Handy–Bessis bounds for the potential 2x² + 1.6x on −2 < x < 2

A particle is held in −2 < x < 2 by hard walls, where ψ = 0. It has H = p² + V, with V = 2x² + 1.6x and ħ = 2m = 1. Bound the lowest level, E₀.

Bounds, including derived ones, are rounded outwards (lower ones down, upper ones up). Widths and widening factors come from the printed numbers.

The lowest state has no node, so μₜ = ∫xᵗψ dx are the moments of a positive measure. For a test function h, (H − E)h = R with
  R = −h″ + (2x² + 1.6x − E)h.
At E = E₀, ∫Rψ dx = −σ₋h(−2) − σ₊h(2), where σ₋ = |ψ′| at x = −2 and σ₊ = |ψ′| at x = 2. Taking h = xᵗ gives
  2μₜ₊₂ + 1.6μₜ₊₁ − Eμₜ − t(t − 1)μₜ₋₂ + σ₋·(−2)ᵗ + σ₊·2ᵗ = 0
With μ₀ = 1, in terms of E, μ₁, μ₂ and μ₃,
  σ₊ = 0.5E − 0.8μ₁ + 0.25Eμ₁ − 1.4μ₂ − 0.5μ₃
  σ₋ = 0.5E − 0.8μ₁ − 0.25Eμ₁ − 0.6μ₂ + 0.5μ₃
  μ₄ = 1 − 2E + 3.2μ₁ + 4μ₂ + 0.5Eμ₂ − 0.8μ₃
  μ₅ = −0.8 + 1.6E + 0.44μ₁ − 2Eμ₁ − 0.4Eμ₂ + 4.64μ₃ + 0.5Eμ₃

Their Hankel matrix must be positive, also when weighted by 4 − x². For instance,
  μ₂μ₄ − μ₃² = μ₂ − 2Eμ₂ + 3.2μ₁μ₂ + 4μ₂² + 0.5Eμ₂² − 0.8μ₂μ₃ − μ₃² ≥ 0
Where that fails, some h has R > 0 and is not negative at a wall, which the integral above forbids at E₀. At E = 0.3,
  h = x⁴ + 40x³ − 100x² − 150x + 410
  h″ = 12x² + 240x − 200
  R = 2x⁶ + 81.6x⁵ − 136.3x⁴ − 472x³ + 598x² + 461x + 77
R is positive for −2 < x < 2, with minimum 3.9 at x ≈ −0.296. As h > 0 too, the local energy E + R/h exceeds E, and E₀ > 0.3 (Barta).
At E = 3,
  h = −x⁴ − x³ + 7x² + 4x − 11
  h″ = −12x² − 6x + 14
  R = −2x⁶ − 3.6x⁵ + 15.4x⁴ + 22.2x³ − 24.6x² − 23.6x + 19
R is positive for −2 < x < 2, with minimum 0.35 at x ≈ 0.801. Here h(−2) = 1 and h(2) = 1, and h changes sign at x ≈ −1.83 and 1.19. Kept only where h < 0, so that hR < 0, the test function is a trial state of energy below E, so E₀ < 3.
At E = 1.24,
  h = −x⁸ − 3x⁷ + 10x⁶ + 28x⁵ − 50x⁴ − 105x³ + 178x² + 163x − 292
  h″ = −56x⁶ − 126x⁵ + 300x⁴ + 560x³ − 600x² − 630x + 356
  R = −2x¹⁰ − 7.6x⁹ + 16.44x⁸ + 75.72x⁷ − 11.6x⁶ − 198.72x⁵ − 50x⁴ + 181x³ + 56.08x² − 39.32x + 6.08
R is positive for −2 < x < 2, with minimum 1.8 at x ≈ 0.194. Here h(−2) = 6 and h(2) = 2, and h changes sign at x ≈ −1.97 and 1.55, so E₀ < 1.24.
The table has the best bounds found as more moments are used, each with an exactly checked h. Diagonalization guides the search for E. The interval's width is relative to the first excitation energy, E₁ − E₀ ≈ 3.18.

moments up to | matrix size | E₀ | width | seconds
x² | 2 | ≥ −0.4 | — | 0.06
x⁴ | 3 | ≥ 0.1 | — | 0.03
x⁶ | 4 | [0.5, 2.4] | 0.60 | 0.06
x⁸ | 5 | [1.00, 1.51] | 0.16 | 0.06
x¹⁰ | 6 | [1.09, 1.215] | 0.039 | 0.06
x¹² | 7 | [1.155, 1.179] | 0.0075 | 0.06
x¹⁴ | 8 | [1.1637, 1.1673] | 0.0011 | 0.07
x¹⁶ | 9 | [1.16540, 1.16584] | 1.4×10⁻⁴ | 0.1
x²⁰ | 11 | [1.1656134, 1.1656175] | 1.3×10⁻⁶ | 0.2
x²⁴ | 13 | [1.16561544, 1.16561547] | 9.4×10⁻⁹ | 0.2

With moments up to x¹⁰: leaving out the matrix weighted by 4 − x² widens the interval to [0.96, 1.56], by a factor of 4.8.

E₀ is concave in the coefficient of x² in V, with slope ⟨x²⟩. The same method gives E₀ ≥ 1.0788908 at 1.8 and E₀ ≥ 1.2479362 at 2.2. The chords to E₀ ≤ 1.16561547 at 2 put ⟨x²⟩ in [0.411, 0.434], and diagonalization gives 0.422.

Let E* be the lowest level for V = x² + 1.6x. With test functions h,
  R = −h″ + (x² + 1.6x − E)h
  μₜ₊₂ + 1.6μₜ₊₁ − Eμₜ − t(t − 1)μₜ₋₂ + σ₋·(−2)ᵗ + σ₊·2ᵗ = 0
  σ₊ = 0.5E − 0.8μ₁ + 0.25Eμ₁ − 0.9μ₂ − 0.25μ₃
  σ₋ = 0.5E − 0.8μ₁ − 0.25Eμ₁ − 0.1μ₂ + 0.25μ₃
  μ₄ = 2 − 4E + 6.4μ₁ + 4μ₂ + Eμ₂ − 1.6μ₃
At E = 0.5,
  h = −x⁶ − 4x⁵ + 7x⁴ + 35x³ − 40x² − 70x + 126
  h″ = −30x⁴ − 80x³ + 84x² + 210x − 80
  R = −x⁸ − 5.6x⁷ + 1.1x⁶ + 48.2x⁵ + 42.5x⁴ − 71.5x³ − 50x² + 26.6x + 17
R is positive for −2 < x < 2, with minimum 0.42 at x ≈ −0.612. Also h > 0, so E* > 0.5.
At E = 2,
  h = −x⁴ − 2x³ + 8x² + 8x − 15
  h″ = −12x² − 12x + 16
  R = −x⁶ − 3.6x⁵ + 6.8x⁴ + 24.8x³ − 6.2x² − 28x + 14
R is positive for −2 < x < 2, with minimum 0.71 at x ≈ 0.661. Here h(−2) = 1 and h(2) = 1, and h changes sign at x ≈ −1.94 and 1.15, so E* < 2.
Moments up to x²⁴ put E* in [0.67732320, 0.67732321], and E* − E₀ in [−0.48829227, −0.48829223].